Rabi-coupled bosons on the ABB chain at filling 1

Each site of the infinite ABB chain (the pattern A, B, B repeats) holds any number of bosons a and b, with n = n_a + n_b. An A site (1/3 of all) has 2 AB bonds, and a B site has 1 AB bond and 1 BB bond.
H = −Σ_AB K_ij − Σ_BB K_ij + Σ u_i, with K_ij = a_i†a_j + b_i†b_j + h.c. and u = n_a(n_a − 1) + n_b(n_b − 1) − (2/3)(a†b + b†a), to which B sites add ½n.
Bound e, the lowest energy per site at mean density ⟨n⟩ = 1.

Bounds and percentage ranges are rounded outwards (lower ends down, upper ends up). Gaps and other percentages come from the printed numbers.

Anderson's bound writes H as a sum of overlapping cluster Hamiltonians h, each at least its lowest level. A chemical potential handles the density: replacing u by v = u + 1.7n shifts e by 1.7. Each h conserves N = Σ n, so small N can be diagonalized (levels at or near the minimum are rounded down, to certified floors). For the tail of large N, h is bounded by a sum of one-site floors, since ±K_ij ≤ n_i + n_j, and minimizing over the composition, with a†b + b†a ≤ n, gives u ≥ ½n² − (5/3)n before the shift on B.
An AB bond, from A to B, has h = −K₁₂ + ½v₁ + ½v₂. For N = 0…6 the lowest levels are 0, −0.366, −0.5423, −0.498, −0.229, 0.272, 1.01. For whole n the floor is 0.25n² − (59/60)n ≥ n − 59/15 on A and 0.25n² − (11/15)n ≥ n − 2.95 on B, so h ≥ N − 413/60, which is at least 0.1166 from N = 7 on.
A BB bond has h = −K₁₂ + ½(v₁ + v₂). For N = 0…5 the lowest levels are 0, −0.233, −0.2791, −0.107, 0.289, 0.917. For whole n the floor is 0.25n² − (11/15)n ≥ 0.6n − 1.75 on each end, so h ≥ 0.6N − 3.5, which is at least 0.1 from N = 6 on.
So e ≥ −1.7 + 2/3 × (−0.5423) + 1/3 × (−0.2791) ≥ −2.155.

For the star of bonds around an A site, let h be 0.62u + 0.92n at the centre, plus the mean of 0.44u + 0.98n − 1.04K over its 2 AB neighbours. For N = 0…8 the lowest levels are 0, −0.256, −0.392, −0.4187, −0.345, −0.177, 0.086, 0.442, 0.89. For whole n the floor is 0.31n² − (173/150)n ≥ 0.42n − 1.93 on the centre and 0.11n² − (43/150)n ≥ 0.42n − 1.13 on each of 2 tips, so h ≥ 0.42N − 4.19, which is at least −0.41 from N = 9 on.
For the star of bonds around a B site, let h be 0.61u + 0.78n at the centre, plus 0.19u + 0.365n − 0.48K for its AB neighbour, plus 0.17u + 0.38n − 0.5K for its BB neighbour. For N = 0…6 the lowest levels are 0, −0.235, −0.385, −0.454, −0.444, −0.357, −0.193, and none is below 0.048 from there to N = 10. For whole n the floor is 0.305n² − (547/600)n ≥ 0.45n − 451/300 on the centre, 0.095n² − (259/600)n ≥ 0.45n − 61/30 on one tip and 0.085n² − (191/600)n ≥ 0.45n − 103/60 on one tip, so h ≥ 0.45N − 394/75, which is at least −0.3034 from N = 11 on.
The stars add up to H with u replaced by u + 1.65n, so e ≥ −1.65 + 1/3 × (−0.4187) + 2/3 × (−0.454) ≥ −2.093.

Trial states bound e from above. The best Gutzwiller product of one-site states that was found has probabilities P(0), P(1), … ≈ 0.244, 0.433, 0.250, 0.064, 0.008, 0.001, <0.001, … with |⟨a⟩| = 0.74 and |⟨b⟩| = 0.74 on A, and 0.348, 0.429, 0.183, 0.036, 0.004, <0.001, … with |⟨a⟩| = 0.67 and |⟨b⟩| = 0.67 on B. From its unrounded amplitudes, on-site energy −0.0539 and hopping −1.9178 give e ≤ −1.971. Products of clusters of 2 sites, holding 1/2 of the AB bonds and 1/2 of the BB bonds, give −1.985. Matrix-product states of bond dimension 2, 4 and 8 give −2.010, −2.021 and −2.022.

In the table, a cluster's bonds first have equal weights within a class, each with its share of its ends. Then each u, n and bond gets its own weight. The chemical potential is optimized for every entry. Sectors up to the listed N (lower for a row's smaller clusters) are certified one by one, on symmetric states, which hold the lowest level by Perron–Frobenius. Gaps from the reweighted bounds to −2.022 are relative to T = 1.93, the size of the hopping energy in the matrix-product state.
clusters | sites | N ≤ | states in the largest sector | e ≥ (equal) | e ≥ (reweighted) | gap | seconds
bonds | 2, 2 | 18 | 1330 | −2.155 | −2.151 | 6.7% | 0.7
stars | 3, 3 | 11 | 4368 | −2.094 | −2.093 | 3.7% | 0.9
pairs of adjacent bonds of one class + BB bonds | 3, 2 | 11 | 2240 | −2.111 | −2.108 | 4.5% | 0.5

Once averaged over the lattice's symmetries, a state has the same ⟨n⟩, ⟨u⟩ and ⟨K⟩ throughout each class, and reweighting exploits that. The optimum of the equally weighted stars has these uncertified averages:
part | averages | its best share of the class's u or K
α: 1 A site of degree 2 | ⟨n⟩ = 1.17, ⟨u⟩ = −0.46 | 0.63
β: 2 B sites of degree 1 | ⟨n⟩ = 0.92, ⟨u⟩ = 0.03 | 0.22
2 AB bonds α–β | ⟨K⟩ = 2.03 | 0.52
γ: 1 B site of degree 2 | ⟨n⟩ = 0.93, ⟨u⟩ = 0.04 | 0.61
δ: 1 A site of degree 1 | ⟨n⟩ = 1.19, ⟨u⟩ = −0.49 | 0.37
ε: 1 B site of degree 1 | ⟨n⟩ = 0.88, ⟨u⟩ = 0.01 | 0.17
1 AB bond γ–δ | ⟨K⟩ = 2.05 | 0.48
1 BB bond γ–ε | ⟨K⟩ = 1.79 | 1.00
After reweighting, ⟨u⟩ = −0.47 on A sites, ⟨u⟩ = 0.03 on B sites, ⟨K⟩ = 2.03 on AB bonds and ⟨K⟩ = 1.80 on BB bonds. Leaving the weights of n, of u or of the bonds unoptimized gives −2.093, −2.094 or −2.093. With all weights free, also making equivalent sites agree on every P(n) up to n = 4 gives −2.092. Thus −2.092 ≤ e ≤ −2.022, and the Gutzwiller bound is too high by 2.6% to 6.3% of T.

With the hopping scaled by s, using reweighted stars:
s | e ≥ | Gutzwiller e ≤
1/4 | −0.670 | −0.603
1/2 | −1.128 | −1.034
3/4 | −1.606 | −1.496
5/4 | −2.584 | −2.454
3/2 | −3.077 | −2.940
2 | −4.068 | −3.921
As e is concave in s, the true hopping energy at s = 1 is at least (−4.068 + 2.022)/1 = −2.046 and at most (−2.022 + 0.67)/0.75 < −1.802.